Casimir inequalities for the spin-(1, ½, 1) Heisenberg trimerized chain

Each cell n ∈ ℤ has spins aₙ, bₙ and cₙ of lengths 1, ½ and 1 (ħ = 1), and

H = Σₙ [2 (aₙ·bₙ + bₙ·cₙ) + cₙ·aₙ₊₁].

Bound the ground-state energy per cell, e, in exact rationals by adding angular momenta.

Bounds and percentage ranges are rounded outwards (lower ends down, upper ends up), but a fraction's decimal after ≈ is rounded to the nearest. The gap and percentages come from the printed bounds.

Averaged over n, let x = ⟨aₙ·bₙ + bₙ·cₙ⟩/2 and y = ⟨cₙ·aₙ₊₁⟩, so that e = 4x + y. A block here is two groups of spins, with one coupling inside each and one between them. The pairs in a group of total length A add up to [A(A + 1) − Σs(s + 1)]/2, and groups of lengths A ≥ B have a scalar product in [−B(A + 1), AB]. A block's lowest level, averaged over its images under the lattice's symmetries, is a linear inequality on the means, and a linear program combines these.

Single bonds give x ≥ −1 and y ≥ −2, so e ≥ −4 − 2 = −6.

Blocks of three spins:
- b₁·(a₁ + c₁) ≥ −½×(2 + 1), so x ≥ −3/4 (the last optimum had −1).
- c₁·(b₁ + a₂) ≥ −1×(3/2 + 1), so x + y ≥ −5/2 (was −3).
Then e = 3x + (x + y) ≥ −9/4 − 5/2 = −19/4 = −4.75. An optimal point is x = −3/4, y = −7/4. Such blocks of four, five or six gain nothing in x and y alone.

All two-group blocks of up to six among seven consecutive spins (ordered a₁, b₁, c₁, a₂, …), with 12 unknowns, stay at −19/4.

From above, take products of blocks in which two groups at full length are coupled to their least total spin. The projection theorem gives the moments, and a bond between blocks has their product. Periods of 1, 2 and 3 cells were searched.
- Single spins, repeated every two cells: point a₁, c₁, b₂ up and b₁, a₂, c₂ down. Then x = −1/2 and y = −1, so e ≤ −3.
- Pairs, repeated every two cells: couple a₁ with b₁ to total spin ½, pointing up, so that ⟨a₁·b₁⟩ = −1, ⟨aᶻ₁⟩ = 2/3 and ⟨bᶻ₁⟩ = −1/6; likewise c₂ with b₂, pointing down; couple c₁ with a₂ to a singlet, so that ⟨c₁·a₂⟩ = −2. Then x = (−2×1 + 2×0)/4 = −1/2 and y = (−2 − 4/9)/2 = −11/9, so e ≤ −29/9 ≈ −3.2222.
- Up to five spins, repeated every two cells: couple a₁ + c₁ (spin 2) with b₁ to total spin 3/2, pointing up, so that, for example, ⟨a₁·b₁⟩ = −3/4, ⟨aᶻ₁⟩ = 9/10 and ⟨bᶻ₁⟩ = −3/10; likewise a₂ + c₂ with b₂, pointing down. Then x = −3/4 and y = −81/100, so e ≤ −381/100 = −3.81.

Numerically, weighted clusters of 9 spins certify e ≥ −4.436 (0.2 s for the best cluster tried), and a matrix-product state of bond dimension 32 certifies e ≤ −4.383 (2 s). The gap between the rational bounds −19/4 and −381/100 is 0.940, about 21% of |e| ≈ 4.383. By the numerical bounds, the rational lower bound's own error is 33 to 40% of that gap.

The matrix-product state has x = −0.7106 and y = −1.5407 (uncertified). Its excess over −19/4 is the sum of each inequality's slack times its multiplier:

inequality | slack | multiplier | product
x ≥ −3/4 | 0.0394 | 3 | 0.1182
x + y ≥ −5/2 | 0.2487 | 1 | 0.2487

These products, from the rounded means, add up to 0.3669.

With coupling J on the y bonds, e = 4x + Jy. The inequalities above give:

J | optimal x, y | e ≥
0 to 4 | −3/4, −7/4 | −3 − (7/4)J
4 to 8 | −1/2, −2 | −2 − 2J